7 repelling beads joined by 9 springs

Classical beads a to g move in three dimensions. Each of the springs ab, ad, ae, bc, be, cd, cf, de, fg has the energy r²/2, and each of the 21 pairs of beads adds 1/r, r being their distance. Springs can cross. Enclose the lowest energy E₀.

Bounds are rounded outwards (lower ones down, upper ones up), the best c down, and energies in other dimensions up. Gaps come from the printed bounds.

For any w > 0, 1/r ≥ m(w) − wr²/2 with m = (3/2)w^(1/3), and equality at w = 1/r³. Giving each pair a weight w leaves Σ m(w) plus a quadratic form in the positions, with the matrix Ω = L − L(w), where L is the springs' graph Laplacian and L(w) that of the weights. So Ω ⪰ 0 proves E₀ ≥ Σ m(w).

Equal weights. The degrees are 3, 3, 3, 3, 3, 2, 1, and det(λ − L) = λ(λ − 2)(λ − 3)(λ − 4)(λ³ − 9λ² + 21λ − 7). Its lowest nonzero root, 0.3983, must cover the eigenvalue 7w of L(w), so w = 0.0569 and E₀ ≥ 12.11.

Paths. There are 9, 6, 4, 2 pairs at graph distances D = 1, 2, 3, 4. Try w = c/D³. By Cauchy–Schwarz a pair's r² is at most D times the sum of r² along a shortest path, so it loads each spring there by c/D², shared equally among such paths. The loads, divided by c, are
cf: 1 + 3/4 + 4/9 + 2/16 = 2.3194
bc cd: 1 + (7/3)/4 + 2/9 + 1/16 = 1.8681
fg: 1 + 1/4 + 2/9 + 2/16 = 1.5972
ab ad be de: 1 + (5/6)/4 + (1/2)/9 + (1/2)/16 = 1.2951
ae: 1
Loads up to 1 keep Ω ⪰ 0, so c ≈ 0.4311. The unrounded c gives m ≈ 1.1332, 0.5666, 0.3777, 0.2833 and E₀ ≥ 15.67. Testing Ω directly allows c = 0.5343, for 16.83.

Free weights. E is convex in the Gram matrix of the beads, so its minimum in 6 dimensions is easy to find, and its unrounded distances give the best w, here rounded down.
pairs | D | r | w | m
ab ad be de | 1 | 1.104 | 0.743 | 1.3586
ae | 1 | 0.949 | 1.17 | 1.5806
bc cd | 1 | 1.295 | 0.46 | 1.1579
cf | 1 | 1.386 | 0.375 | 1.0817
fg | 1 | 1.152 | 0.654 | 1.3020
ac ce | 2 | 1.955 | 0.133 | 0.7657
bd | 2 | 1.270 | 0.487 | 1.1801
bf df | 2 | 2.594 | 0.0573 | 0.5783
cg | 2 | 2.538 | 0.0611 | 0.5908
af ef | 3 | 3.317 | 0.0274 | 0.4522
bg dg | 3 | 3.721 | 0.0194 | 0.4030
ag eg | 4 | 4.460 | 0.0112 | 0.3356
Ω has the diagonal 0.172, 0.49, 1.378, 0.49, 0.172, 0.802, 0.224, and exact elimination finds only the positive pivots 0.172, 0.107, 0.186, 0.006, 0.004, 0.01. So E₀ ≥ 18.5550. Weights of 14 digits (<0.01 s) give 18.564002, and with the best of 150 descents in 3D,
18.564002 ≤ E₀ ≤ 18.564003.

Relative to the upper bound, the gap is 35% with equal weights, 16% with paths, 9.3% with the best c and under 0.0001% with free weights. The relaxed optimum spans 3 dimensions (numerically), with Σx² = 17.5, 0.807, 0.450 along its principal axes. The best energies found in 1D (20.6447) and in 2D (18.8122) obey the same bound.